Stability against breakup of charges (+3, −2, +3, −2) of masses (10, 1.5, 1, 1) in a plane

Four point charges move in a continuous plane, with H = Σ pᵢ²/2mᵢ + Σᵢ<ⱼ qᵢqⱼ/rᵢⱼ and ħ = 1. Particles 1 to 4 have charges +3, −2, +3, −2 and masses 10, 1.5, 1, 1. E is the bottom of the spectrum, at zero total momentum. Labels such as 12 name groups of particles. Is there a bound state, and by how much?

All bounds are rounded outwards (lower ones down, upper ones up), with T and the required −V rounded up. Percentages come from the printed numbers and, except the first trial function's, are rounded down.

By the HVZ theorem the continuum starts at the lowest breakup into two fragments. A trial energy proves binding only against lower bounds on those. A fragment with no attraction counts as 0, and a pair with attraction −g/r and ν = 1/mᵢ + 1/mⱼ has −2g²/ν. Triples are bounded below by a verified local energy (Barta) or by their pairs. Upper bounds come from Gaussians or from their own breakups. Rounded outwards:
12: g = 6, ν = 23/30, energy [−93.914, −93.913]
14: g = 6, ν = 1.1, energy [−65.455, −65.454]
23: g = 6, ν = 5/3, energy −43.2
34: g = 6, ν = 2, energy −36
123: [−94.083, −93.913], not shown to be below its pair 12
124: [−110.500, −109.825], at least 16% below its pair 12
134: [−65.558, −65.454], not shown to be below its pair 14
234: [−54.744, −54.403], at least 25% below its pair 23

The breakups are:
fragments | their charges | energy
12 + 34 | +1, +1 | [−129.914, −129.913]
124 + 3 | −1, +3 | [−110.500, −109.825]
14 + 23 | +1, +1 | [−108.655, −108.654]
123 + 4 | +4, −2 | [−94.083, −93.913]
134 + 2 | +4, −2 | [−65.558, −65.454]
234 + 1 | −1, +3 | [−54.744, −54.403]
13 + 24 | +6, −4 | 0
The lowest is 12 + 34.

A first trial function is exp(−Σ aᵢⱼrᵢⱼ²), with a₁₂ = 96, a₁₄ = 0.31, a₂₃ = 0.14, a₃₄ = 14 and the rest zero. Its kinetic energy is Σaν ≈ (96 × 23/30 + 0.31 × 1.1 + 0.14 × 5/3 + 14 × 2) ≈ 102.2. Each ⟨1/r⟩ is √(2π/Ω), where Ω is the pair's resistance in a network of conductances aᵢⱼ: Ω₁₂ = 0.01041, Ω₁₃ = 2.257, Ω₁₄ = 2.230, Ω₂₃ = 2.261, Ω₂₄ = 2.234, Ω₃₄ = 0.07094. The potential energy is −6 × 24.57 + 9 × 1.668 − 6 × 1.679 − 6 × 1.667 + 4 × 1.677 − 6 × 9.411 ≈ −202.2. The total, about −100.0, is 23% short of −129.914.

Sums of such Gaussians, with every aᵢⱼ locally optimized as a random search adds terms, under a growing cap on their widths (and, below 50 terms, for 8% weaker repulsions, as a first search without this stayed above the lowest breakup), give in ball arithmetic the upper bounds U. Margins are relative, and rounded down.
Gaussians | U | margin below −129.914 | seconds
1 | −101.1 | −22.2% | 0.08
3 | −122.3 | −5.87% | 0.2
8 | −128.5 | −1.09% | 0.7
20 | −129.209 | −0.543% | 1.5
60 | −131.201 | 0.990% | 3.4
200 | −131.393 | 1.13% | 10

U first passes −129.914 with 60 Gaussians. The system is bound, by at least 1.47. A separate splitting of H into triples gives E ≥ −147.60, so the binding energy is at most 17.7.

In the last trial state (⟨1/r⟩ is rounded so as to raise the energy, and ⟨r⟩ is uncertified):
pairs | qᵢqⱼ | ⟨1/r⟩ | ⟨r⟩ | ⟨r⟩ of the pair alone
12 | −6 | 28.198 | 0.0754 | 0.0639
13 | +9 | 5.6006 | 0.275 | –
14 | −6 | 12.020 | 0.207 | 0.0917
23 | −6 | 7.1155 | 0.270 | 0.139
24 | +4 | 8.2191 | 0.228 | –
34 | −6 | 10.343 | 0.193 | 0.167
Its potential energy is thus V ≤ −262.77, and its kinetic energy is found to be T ≤ 124.20/m₁ + 105.17/m₂ + 17.795/m₃ + 31.069/m₄. For other masses the same state, best dilated, gives E ≤ −V²/(4T). That proves binding if it's below each breakup whose fragments don't have opposite charges, since a 1/r tail binds any that do. For example:
change | T | E ≤ | those breakups ≥ | verdict
m₁ × 0.8 | 134.51 | −128.33 | −126.95 (12 + 34) | bound
m₁ × 1.25 | 128.92 | −133.89 | −132.43 (12 + 34) | bound
m₂ × 0.8 | 148.93 | −115.90 | −113.15 (12 + 34) | bound
m₂ × 1.25 | 117.38 | −147.06 | −149.69 (12 + 34) | undecided
m₃ × 0.8 | 135.85 | −127.06 | −125.92 (12 + 34) | bound
m₃ × 1.25 | 127.84 | −135.02 | −133.92 (12 + 34) | bound
m₄ × 0.8 | 139.17 | −124.03 | −125.92 (12 + 34) | undecided
m₄ × 1.25 | 125.19 | −137.88 | −133.92 (12 + 34) | bound
At the original masses it's enough that −V ≥ 261.31 > √(4 × 131.40 × 129.914). The repulsions add up to at most 83.29 and can only raise thresholds, so they could all be 1.7% stronger.